Ground-state bootstrap of a circuit of four Josephson junctions on three islands

Superconducting islands 1, 2 and 3 and the ground, 0, are joined by the junctions 1–0, 1–3 (flux phase π), 2–3 and 3–0. A junction of the default area, 1, has capacitance C and Josephson energy 1, in units of e²/2C. A further capacitance 0.5C joins each of 1–2 and 2–3. H = 4nᵀc⁻¹n + V, where c is the capacitance matrix in units of C, nⱼ = −i ∂/∂φⱼ counts Cooper pairs, with no cut-off, and
  V = −cos φ₁ − cos φ₃ + cos(φ₁ − φ₃) − cos(φ₂ − φ₃).
Bound the ground energy E₀ on both sides.

Bounds, including derived ones, are rounded outwards (lower ones down, upper ones up). Gaps and growth factors come from the printed numbers.

Here c = [2.5, −0.5, −1; −0.5, 2, −1.5; −1, −1.5, 3.5], so the charging energy is (38n₁² + 52n₁n₂ + 44n₁n₃ + 62n₂² + 68n₂n₃ + 38n₃²)/15. The ground state is invariant under (φ₁, φ₂, φ₃) → (−φ₁, −φ₂, −φ₃). For an angle θ, write i[H, θ] = 2κm with [θ, m] = i, and V′ = i[m, V]. The stationarity of m sin tθ is the recursion 2κt⟨m cos tθ m⟩ = ⟨V′ sin tθ⟩ − ½κt³⟨cos tθ⟩. For instance, at t = 1:
  θ = φ₁: κ = 38/15, m = (19n₁ + 13n₂ + 11n₃)/19, V′ = (19 sin φ₁ + 11 sin φ₃ − 8 sin(φ₁ − φ₃) + 2 sin(φ₂ − φ₃))/19
    ⟨m cos θ m⟩ = (285 − 722⟨cos φ₁⟩ − 120⟨cos φ₃⟩ − 285⟨cos 2φ₁⟩ − 165⟨cos(φ₁ + φ₃)⟩ + 165⟨cos(φ₁ − φ₃)⟩ + 120⟨cos(2φ₁ − φ₃)⟩ − 30⟨cos(φ₁ + φ₂ − φ₃)⟩ + 30⟨cos(φ₁ − φ₂ + φ₃)⟩)/2888
  θ = φ₁ − φ₃: κ = 32/15, m = 0.5n₁ − 0.25n₂ − 0.5n₃, V′ = 0.5 sin φ₁ − 0.5 sin φ₃ − sin(φ₁ − φ₃) + 0.25 sin(φ₂ − φ₃)
    ⟨m cos θ m⟩ = (−60 + 30⟨cos φ₁⟩ + 30⟨cos φ₃⟩ − 128⟨cos(φ₁ − φ₃)⟩ + 15⟨cos(φ₁ − φ₂)⟩ − 30⟨cos(2φ₁ − φ₃)⟩ − 30⟨cos(φ₁ − 2φ₃)⟩ + 60⟨cos(2φ₁ − 2φ₃)⟩ − 15⟨cos(φ₁ + φ₂ − 2φ₃)⟩)/512

For a real periodic F, H is the local energy ε = (H exp F)/exp F plus a positive form in the operators ∂ⱼ − ∂ⱼF. Take
  F = 0.25 cos φ₁ + 0.25 cos φ₃ − 0.29 cos(φ₁ − φ₃) + 0.34 cos(φ₂ − φ₃)
  ∂₁F = −0.25 sin φ₁ + 0.29 sin(φ₁ − φ₃)
  ∂₂F = −0.34 sin(φ₂ − φ₃)
  ∂₃F = −0.25 sin φ₃ − 0.29 sin(φ₁ − φ₃) + 0.34 sin(φ₂ − φ₃)
  ε = (−55702 − 43400 cos φ₁ − 3400 cos φ₂ − 43400 cos φ₃ + 11875 cos 2φ₁ + 13750 cos(φ₁ + φ₃) + 43450 cos(φ₁ − φ₃) + 7888 cos(φ₁ − φ₂) − 41200 cos(φ₂ − φ₃) + 11875 cos 2φ₃ − 11600 cos(2φ₁ − φ₃) + 3400 cos(φ₁ + φ₂ − φ₃) − 11600 cos(φ₁ − 2φ₃) − 3400 cos(φ₁ − φ₂ + φ₃) + 3400 cos(φ₂ − 2φ₃) + 13456 cos(2φ₁ − 2φ₃) − 7888 cos(φ₁ + φ₂ − 2φ₃) + 18496 cos(2φ₂ − 2φ₃))/150000
A sum of squares proves ε ≥ −0.93, so E₀ ≥ −0.93.

At level L, an operator O combines products of up to L of V's exponentials, and of up to L − 1 with one nⱼ. Every state has ⟨O†O⟩ ≥ 0, and the ground state is stationary and has ⟨O†[H, O]⟩ ≥ 0 too. The least and greatest ⟨H⟩ that they allow bound E₀, by exactly checked semidefinite duals. The gap is from the lower bound to the best trial energy, relative to the energy gained from V, −E₀ ≈ 0.628.

L | operators | lower, from ⟨O†O⟩ alone | lower | upper | gap | seconds
1 | 12 | −0.920 | −0.713 | none | 0.14 | 0.09
2 | 62 | −0.6377 | −0.62849 | 0.673 | 8.0×10⁻⁴ | 5

Trial states give E₀ ≤ −0.285 (a product state) and E₀ ≤ −0.62799 (all |nⱼ| ≤ 9). The bootstrap's upper bound can't pass about −0.035, the ground energy with n shifted by (1/3, 1/3, 0), whose commutators are the same. With constraints left out at level 2:

restriction | lower | distance from the best trial energy grows by
no exponential multiplies an nⱼ | −0.642 | ×28
only multiples of one term's angle | −0.6298 | ×3.6
⟨O†[H, O]⟩ ≥ 0 only at level 1, stationarity kept | −0.6367 | ×17
no new operator uses φ₂ − φ₃ | −0.661 | ×66
no new operator uses φ₃ | −0.6356 | ×15

The constraints bound other means too. The last two columns are uncertified.

mean of | certified at level 2, with ⟨H⟩ ≤ the trial energy | an optimum of ⟨O†O⟩ ≥ 0 at level 1 | product state
cos φ₁ | [0.197, 0.211] | 0.27 | 0.26
cos(φ₁ − φ₃) | [−0.271, −0.253] | −0.33 | 0.077
cos(φ₂ − φ₃) | [0.395, 0.412] | 0.51 | 0.021
cos φ₃ | [0.197, 0.211] | 0.27 | 0.29
n₁² | [0.0755, 0.0812] | 0.084 | 0.035
n₁n₂ | [−0.0033, −0.0019] | −0.0097 | 0 within 10⁻⁴
n₃² | [0.1570, 0.1658] | 0.16 | 0.045

O = −0.6 sin φ₁ + 0.6 sin φ₃ − sin(φ₁ − φ₃) − 0.1 sin(φ₂ − φ₃) has zero mean, ⟨O[H, O]⟩ ≤ 2.326 and ⟨O²⟩ ≥ 1.272, so E₁ − E₀ ≤ 1.829 (diagonalization gives 1.727). With a flux phase of 0 on junction 1–3 instead, level 2 and a trial state put E₀ in [−0.9786, −0.9765], lower by at least 0.348. Second-order perturbation theory gives −0.863, which is provably too low.